Diffusion coefficient of an exclusion process with neighbour-dependent hopping

Each site of an infinite chain is empty (0) or holds a particle (1). Strings of adjacent sites change at these rates:
0100 ⇌ 0010: 10 both ways
0101 ⇌ 0011: 1 both ways
1100 ⇌ 1010: 1 both ways
In equilibrium the sites are independent, and 0, 1 have probabilities 1/4, 3/4. Particles are conserved, so there is no gap: if nothing else is conserved, hydrodynamics predicts that a wave of small wave number k relaxes at the rate Dk². Bound the Green–Kubo coefficient D.

Bounds are rounded outwards (lower ones down, upper ones up). Percentages come from the printed bounds, and the one after “at least” is rounded down.

The density is 3/4, and the particle number's variance per site is χ = 3/16. By the Varadhan–Spohn formula, Dχ is the infimum of ΣPc(d + δG)². The sum is over the forward moves, of probability P, rate c and particle displacement d, and δG is the change in any weighted count G of local patterns. G = 0 gives Dχ ≤ (3/256)(10) + (9/256) + (9/256) = 3/16, so D ≤ 1.

Upper bounds. Let N count a pattern, with * for any site. Scaling one count optimally removes b²/A, where b = ΣPc·d·δG and A = ΣPc·δG². For G = N(1*11) − N(11*1), the flux Pc, in units of 1/32768, splits by (d, δG) as (1, −1): 945, (1, 0): 2013, (1, 1): 1971, (1, 2): 1215. The distinct gains from a pattern of up to 4 sites that contains no 0, alone or less its mirror image:
G | b | A | D ≤
N(1*11) | 27/512 | 729/8192 | 0.8334
N(1*11) − N(11*1) | 27/256 | 243/1024 | 0.7500

Lower bounds. Take other reversible rates a, of either sign, on the same moves, such that forward minus backward rates in a window equal h(window less its last site) − h(window less its first). Then ΣPa·δG = 0 for every G, and Cauchy–Schwarz gives Dχ ≥ (ΣPad)²/Σ(Pa²/c).
With each rule padded to 4 sites, take a = 2 for 0100→0010, 1 for 0101→0011, 1 for 1100→1010. Then h = 2[*1*] − [*11] + [1*1] − [11*], where brackets test a pattern. So Dχ ≥ (3/32)²/(3/40), and D ≥ 5/8.
With each rule padded to 6 sites, take a = 7 for 001000→000100, 6 for 001001→000101, 6 for 101000→100100, 5 for 101001→100101, 3 for 001010→000110, 3 for 001011→000111, 2 for 101010→100110, 2 for 101011→100111, 3 for 011000→010100, 2 for 011001→010101, 3 for 111000→110100, 2 for 111001→110101. Then h = 7[**1**] − [**1*1] − 4[**11*] + [**111] + [*1**1] + 3[*1*1*] − [*1*11] − 4[*11**] + [*111*] + [1**1*] − [1*1**] − [11*1*] + [111**]. So Dχ ≥ (57/256)²/(1659/4096), and D ≥ 361/553.

Optimizing over all patterns, or all such rates, within a window:
sites | independent choices of a | D ≥ | D ≤ | seconds
2 | – | – | 1.000 | 0.01
3 | – | – | 1.000 | <0.01
4 | 1 | 0.6250 | 0.7500 | <0.01
5 | – | – | 0.7236 | 0.01
6 | 2 | 0.6529 | 0.7106 | 0.04
7 | – | – | 0.7068 | 0.2
8 | 5 | 0.6923 | 0.7052 | 0.6
10 | 14 | 0.6984 | – | 1

So 0.6984 ≤ D ≤ 0.7052, a width of 0.96% of the upper bound. The uncorrelated estimate G = 0 is too high by at least 41%. With the same rates at other densities (a on 8 sites, G on 7):
density | bound from G = 0 | D ≥ | D ≤
1/4 | 6.000 | 5.145 | 5.408
1/2 | 3.000 | 2.114 | 2.251
9/10 | 0.2800 | 0.2249 | 0.2257
27/28 | 0.08164 | 0.07434 | 0.07438